Casimir bounds for spins 3/2 on a trivalent cage of 2 triangles, 1 quadrilateral, 4 pentagons and 1 hexagon

All 12 sites have spin s = 3/2. H = Σ J Sᵢ·Sⱼ over 18 bonds:
J = 1 on the path 1–2–…–12, 1–3, 1–7, 2–9, 4–10, 5–12, 6–12, 8–11
Bound E₀, the lowest of its 1.7×10⁷ energies, by splitting H into solvable pieces.

Bounds are rounded outwards (lower ones down, upper ones up). Gaps, the slack and its shares come from the printed numbers.

If H is a sum of pieces, E₀ is at least the sum of their lowest eigenvalues. S(A) sums the spins on the sites A, so S(A)² = Σ s(s+1) + 2Σ Sᵢ·Sⱼ. Two such spins of sizes a and b, coupled to c (written a ⊗ b → c), have S(A)·S(B) = [c(c+1) − a(a+1) − b(b+1)]/2. Images are under the 4 symmetries generated by (1 3)(4 7)(5 6)(8 10) and (1 5)(2 12)(3 6)(4 7)(8 10)(9 11).

Minimizing each bond, E₀ ≥ −18×(3/2)×(3/2 + 1) = −67.5. That would need S₁·S(2,3,7) = −3×3.75 = −11.25, below its minimum −8.25.

A star is a site with some of its neighbours. A linear program shares the couplings among stars:
  0.5 S₁·S(2,3,7) ≥ −0.5×(3/2)×(9/2 + 1) = −4.125; likewise S₃·S(1,2,4), S₅·S(4,6,12) and S₆·S(5,7,12)
  0.5 S₂·S(1,3,9) ≥ −0.5×(3/2)×(9/2 + 1) = −4.125; likewise S₁₂·S(5,6,11)
  0.5 S₄·S(3,5,10) ≥ −0.5×(3/2)×(9/2 + 1) = −4.125; likewise S₇·S(1,6,8)
  0.5 S₈·S(7,9,11) ≥ −0.5×(3/2)×(9/2 + 1) = −4.125; likewise S₁₀·S(4,9,11)
  0.5 S₉·S(2,8,10) ≥ −0.5×(3/2)×(9/2 + 1) = −4.125; likewise S₁₁·S(8,10,12)
Pairs in several pieces get their full J: 2×0.5 = 1 on 1–2, 1–3, 1–7, 2–9, 4–10, 8–9 (and pairs equivalent by symmetry). So E₀ ≥ −4×4.125 − 2×4.125 − 2×4.125 − 2×4.125 − 2×4.125 = −49.5. No weights do better: ⟨Sᵢ·Sⱼ⟩ = −2.25 on 1–2, 1–7, 2–3, 3–4, 4–5, 5–12, 6–7, 6–12, 8–9, 8–11, 9–10, 10–11; −3.75 on 1–3, 2–9, 4–10, 5–6, 7–8, 11–12 obeys all such inequalities at this energy. But it makes S(1,2,3)² = 11.25 + 2×(−2×2.25 − 3.75) = −5.25, below its minimum 0.75.

Adding triangles:
  S₄·S(3,5,10) ≥ −(3/2)×(9/2 + 1) = −8.25; likewise S₇·S(1,6,8)
  S₉·S(2,8,10) ≥ −(3/2)×(9/2 + 1) = −8.25; likewise S₁₁·S(8,10,12)
  0.5 S(1,2,3)² ≥ 0.5×(1/2)×(3/2) = 0.375; likewise S(5,6,12)²
Subtract the squares' s(s+1) terms, 3×3.75 = 11.25. So E₀ ≥ −2×8.25 − 2×8.25 + 2×0.375 − 11.25 = −43.5. Bicliques such as S(8,10)·S(9,11) gain nothing.

S(A)², S(B)² and S(A)·S(B) commute, so mixed pieces are solvable too, bonded or not:
  −(1/7) S(1,2,3)·S(8,9,10) + (3/7) S(1,2,3)² + (2/21) S(8,9,10)² is least at 1/2 ⊗ 1/2 → 1: −(1/7)×(1/4) + (3/7)×(3/4) + (2/21)×(3/4) = 5/14 [2 images]
  −(4/21) S₈·S(1,2,9,10) + (1/14) S(1,2,9,10)² is least at 3/2 ⊗ 2 → 7/2: −(4/21)×3 + (1/14)×6 = −1/7 [4 images]
  S₄·S(3,5,10) + (1/6) S(3,5,10)² is least at 3/2 ⊗ 9/2 → 3: (−33/4) + (1/6)×(99/4) = −33/8 [2 images]
  (6/7) S₉·S(2,8,10) + (2/21) S(2,8,10)² is least at 3/2 ⊗ 9/2 → 3: (6/7)×(−33/4) + (2/21)×(99/4) = −33/7 [2 images]
  (1/7) S₁·S₃ ≥ −(1/7)×(3/2)×(3/2 + 1) = −15/28; likewise S₅·S₆
  −(1/3) S₁·S₆ ≥ −(1/3)×(3/2)×(3/2) = −3/4; likewise S₃·S₅
Pairs in several pieces get their full J: 6/7 + 1/7 = 1 on 1–2, 1–3; 1/3 − 1/3 = 0 on 1–6; 1/3 − 1/7 − 4/21 = 0 on 1–8; 1/7 − 1/7 = 0 on 1–9, 1–10; 4/21 + 1/7 − 1/7 − 4/21 = 0 on 2–8; 6/7 + 2×1/7 − 1/7 = 1 on 2–9; 6/7 + 4/21 + 1/7 − 4/21 = 1 on 8–9; 4×4/21 − 4×4/21 = 0 on 8–10 (and pairs equivalent by symmetry). Subtract the squares' s(s+1) terms, (41/7)×(15/4) = 615/28. So E₀ ≥ 2×5/14 − 4×1/7 − 2×33/8 − 2×33/7 − 2×15/28 − 2×3/4 − 615/28 = −589/14.

Any state's mean energy bounds E₀ from above. A collinear state with 3, 5, 7, 9, 11 down frustrates 1–2, 4–10, 6–12 and gives −15×2.25 + 3×2.25 = −27. In a coupled state Sᵢ acts as gᵢS(A) (projection theorem), with g = 1 at first. Joining A to B adds the energy K times the product S(A)·S(B), where K = Σ J gᵢgⱼ over the bonds between them:
  Align S(1,4,6) to 9/2: g = 1/3.
  Align S(3,5,7) to 9/2: g = 1/3.
  Align S(8,10,12) to 9/2: g = 1/3.
  S(1,4,6) with S(3,5,7), 9/2 ⊗ 9/2 → 2: product (6 − 24.75 − 24.75)/2 = −21.75, K = 6×1×(1/3)×(1/3) = 2/3, energy −14.5; g scales by 1/2 and 1/2.
  S(8,10,12) with S₁₁, 9/2 ⊗ 3/2 → 3: product (12 − 24.75 − 3.75)/2 = −8.25, K = 3×1×(1/3) = 1, energy −8.25; g scales by (24.75 − 8.25)/12 = 11/8 and −3/8.
  S₂ with S(8,10,11,12), 3/2 ⊗ 3 → 9/2: product (24.75 − 3.75 − 12)/2 = 4.5, K = 0, energy 0; g scales by (3.75 + 4.5)/24.75 = 1/3 and 2/3.
  S(1,3…7) with S₉, 2 ⊗ 3/2 → 7/2: product (15.75 − 6 − 3.75)/2 = 3, K = 0, energy 0; g scales by (6 + 3)/15.75 = 4/7 and 3/7.
  S(1,3…7,9) with S(2,8,10,11,12), 7/2 ⊗ 9/2 → 1: product (2 − 15.75 − 24.75)/2 = −19.25, K = 2×1×(2/21)×(1/3) + 4×1×(2/21)×(11/36) + 1×(1/3)×(3/7) + 2×1×(11/36)×(3/7) = 221/378, energy −2431/216.
So E₀ ≤ −14.5 − 8.25 − 2431/216 = −7345/216, with S = 1.

method | certified E₀ | relative gap to −36.901
18 bonds | ≥ −67.500 | 83%
+ 48 stars | ≥ −49.500 | 34%
+ 2 triangles | ≥ −43.500 | 18%
+ 1 biclique | ≥ −43.500 | 18%
14 pieces as above | ≥ −42.072 | 14%
best mixed pieces found on pairs, ≤ 6 connected sites, stars or bicliques (0.1 s) | ≥ −40.961 | 11%
SDP, ⟨O†O⟩ ≥ 0 for O linear in the spins (23 moments, <0.1 s) | ≥ −49.380 | 34%
SDP, O quadratic (630 moments, 0.5 s) | ≥ −37.936 | 2.8%
collinear | ≤ −27.000 | 27%
coupled | ≤ −34.004 | 7.9%
matrix-product state (80 multiplets kept, S = 0, 2 s) | ≤ −36.901 | 0

Uncertified ⟨Sᵢ·Sⱼ⟩, averaged over images, in the matrix-product state (coupled state in brackets): −1.25 (−0.59) on 1–2, −1.96 (−2.42) on 1–3, −2.38 (−2.42) on 1–7, −2.61 (−2.75) on 2–9, −1.83 (−0.56) on 4–10, −2.40 (−2.64) on 8–9. The last split's slack, −36.901 + 42.072 = 5.171, divides among its pieces by how far their means in that state (from unrounded correlations) exceed their minima:
piece | mean | minimum | share with images
−(1/7) S(1,2,3)·S(8,9,10) + (3/7) S(1,2,3)² + (2/21) S(8,9,10)² | 1.43 | 5/14 | 41%
−(4/21) S₈·S(1,2,9,10) + (1/14) S(1,2,9,10)² | 0.135 | −1/7 | 21%
(6/7) S₉·S(2,8,10) + (2/21) S(2,8,10)² | −4.41 | −33/7 | 12%
S₄·S(3,5,10) + (1/6) S(3,5,10)² | −3.84 | −4.125 | 11%
(1/7) S₁·S₃ | −0.28 | −15/28 | 10%
−(1/3) S₁·S₆ | −0.64 | −0.75 | 4%
Rounding makes the shares total 99%.